Sharing the field among bonds: the XYZ model in a field on an infinite decorated chain of three sites per cell

Each site has a spin ½ with Pauli matrices X, Y, Z, and a string is a product of these. H is the sum of h over all shifts of the site numbers by multiples of 3. Enclose the ground-state energy per cell, e₀, for
  (a) h = −16X₁X₂ + 2Z₁Z₂ − 9X₁X₅ − Y₁Y₅ − 9X₂X₃ − Y₂Y₃ − 10X₃X₆ − 2Y₃Y₆ − Z₃Z₆ − 9Z₁ − 12Z₂ − 9Z₃
  (b) h = −2X₁X₂ − Y₁Y₂ + Z₁Z₂ − 4X₁X₅ + Y₁Y₅ − 2X₂X₃ − Y₂Y₃ − 4X₃X₆ − Y₃Y₆ − 8Z₁ − 3Z₂ − Z₃
  (c) h = −9X₁X₂ − Y₁Y₂ − 10X₁X₅ − 2Y₁Y₅ − Z₁Z₅ − 9X₂X₃ − Y₂Y₃ − 18X₃X₆ − 2Y₃Y₆ − 6Z₁ − 9Z₂ − 15Z₃
  (d) h = −8X₁X₂ − 3Y₁Y₂ + Z₁Z₂ − 17X₁X₅ − 7Y₁Y₅ + Z₁Z₅ − 10X₂X₃ − 5Y₂Y₃ − Z₂Z₃ − 8X₃X₆ − 3Y₃Y₆ + Z₃Z₆ − 18Z₁ − 24Z₂ − 18Z₃

Bounds are rounded outwards (lower ones down, upper ones up). Percentages come from the rounded numbers as printed.

(a) Giving each term its own lowest eigenvalue, e₀ ≥ −81. On one bond, ZZ = q = ±1 is conserved, so YY = −qXX and the second Z is q times the first. That leaves two anticommuting strings, so xXX + yYY + zZZ with fields −b and −b′ has the lowest level qz − √((x − qy)² + (b + qb′)²), listed below for q = 1 and then −1. Each site's field may be divided among its bonds so as to raise the total. Split h, up to shifts, into the left sides of
  −16X₁X₂ + 2Z₁Z₂ − 6Z₁ − 6Z₂ ≥ min(2 − √(16² + 12²), −2 − √(16² + 0²)) = −18
  −9X₁X₅ − Y₁Y₅ − 3Z₁ − 3Z₅ ≥ min(−√(8² + 6²), −√(10² + 0²)) = −10
  −9X₂X₃ − Y₂Y₃ − 3Z₂ − 3Z₃ ≥ −10
  −10X₃X₆ − 2Y₃Y₆ − Z₃Z₆ − 3Z₃ − 3Z₆ ≥ min(−1 − √(8² + 6²), 1 − √(12² + 0²)) = −11
So e₀ ≥ −49.

Both values of q tie on every bond, as these fields are tuned to make a product state exact. With ⟨Z⟩ = 1/3 and ⟨X⟩ = 2√2/3 on every site, ⟨h⟩ = −44·(8/9) + 1/9 − 30·(1/3) = −49. The bounds meet, so e₀ = −49.

(b) Term by term, e₀ ≥ −29. Split h, up to shifts, into the left sides of
  −2X₁X₂ − Y₁Y₂ + Z₁Z₂ − (7/2)Z₁ − 2Z₂ ≥ min(1 − √(1² + (11/2)²), −1 − √(3² + (3/2)²)) = 1 − 5√5/2
  −4X₁X₅ + Y₁Y₅ − (9/2)Z₁ + Z₅ ≥ min(−√(5² + (7/2)²), −√(3² + (11/2)²)) = −√157/2
  −2X₂X₃ − Y₂Y₃ − 2Z₂ − Z₃ ≥ min(−√(1² + 3²), −√(3² + 1²)) = −√10
  −4X₃X₆ − Y₃Y₆ ≥ min(−√(3² + 0²), −√(5² + 0²)) = −5
So e₀ ≥ −4 − 5√5/2 − √10 − √157/2 ≥ −19.0175.

For an upper bound, take these blocks side by side (unnormalized, with Z = 1 on ↑), repeated every three sites:
  4|↑↑⟩ − 2|↑↓⟩ − |↓↑⟩ + |↓↓⟩ on sites 1 and 5, with ⟨X₁⟩ = −6/11, ⟨Y₁⟩ = ⟨Y₅⟩ = 0, ⟨Z₁⟩ = 9/11, ⟨X₅⟩ = −9/11, ⟨Z₅⟩ = ⟨X₁X₅⟩ = 6/11, ⟨Y₁Y₅⟩ = −2/11
  |↑⟩ − |↓⟩ on site 3, with ⟨X₃⟩ = −1, ⟨Y₃⟩ = ⟨Z₃⟩ = 0
A term's mean is the product of its parts' means in the blocks. This gives ⟨h⟩ = −2·(−6/11)·(−9/11) + (9/11)·(6/11) − 4·(6/11) − 2/11 − 2·(−9/11)·(−1) − 4·(−1)·(−1) − 8·(9/11) − 3·(6/11) = −2012/121 ≤ −16.6280.

Hence −19.0175 ≤ e₀ ≤ −16.6280, a gap of 14% of the trial energy's depth below the spectrum's mean (at 0). A ring of 12 sites gives −16.834 (uncertified).

(c) Term by term, e₀ ≥ −83. Split h, up to shifts, into the left sides of
  −9X₁X₂ − Y₁Y₂ − 3Z₁ − 3Z₂ ≥ min(−√(8² + 6²), −√(10² + 0²)) = −10
  −10X₁X₅ − 2Y₁Y₅ − Z₁Z₅ − 3Z₁ − 3Z₅ ≥ min(−1 − √(8² + 6²), 1 − √(12² + 0²)) = −11
  −9X₂X₃ − Y₂Y₃ − 3Z₂ − 3Z₃ ≥ −10
  −18X₃X₆ − 2Y₃Y₆ − 6Z₃ − 6Z₆ ≥ min(−√(16² + 12²), −√(20² + 0²)) = −20
So e₀ ≥ −51.

With ⟨Z⟩ = 1/3 and ⟨X⟩ = 2√2/3 on every site, ⟨h⟩ = −46·(8/9) − 1/9 − 30·(1/3) = −51. The bounds meet, so e₀ = −51.

(d) Term by term, e₀ ≥ −125. Split h, up to shifts, into the left sides of
  −8X₁X₂ − 3Y₁Y₂ + Z₁Z₂ − 6Z₁ − 6Z₂ ≥ min(1 − √(5² + 12²), −1 − √(11² + 0²)) = −12
  −17X₁X₅ − 7Y₁Y₅ + Z₁Z₅ − 12Z₁ − 12Z₅ ≥ min(1 − √(10² + 24²), −1 − √(24² + 0²)) = −25
  −10X₂X₃ − 5Y₂Y₃ − Z₂Z₃ − 6Z₂ − 6Z₃ ≥ min(−1 − √(5² + 12²), 1 − √(15² + 0²)) = −14
  −8X₃X₆ − 3Y₃Y₆ + Z₃Z₆ − 6Z₃ − 6Z₆ ≥ −12
So e₀ ≥ −63.

With ⟨Z⟩ = 2/3 and ⟨X⟩ = √5/3 on every site, ⟨h⟩ = −43·(5/9) + 2·(4/9) − 60·(2/3) = −63. The bounds meet, so e₀ = −63.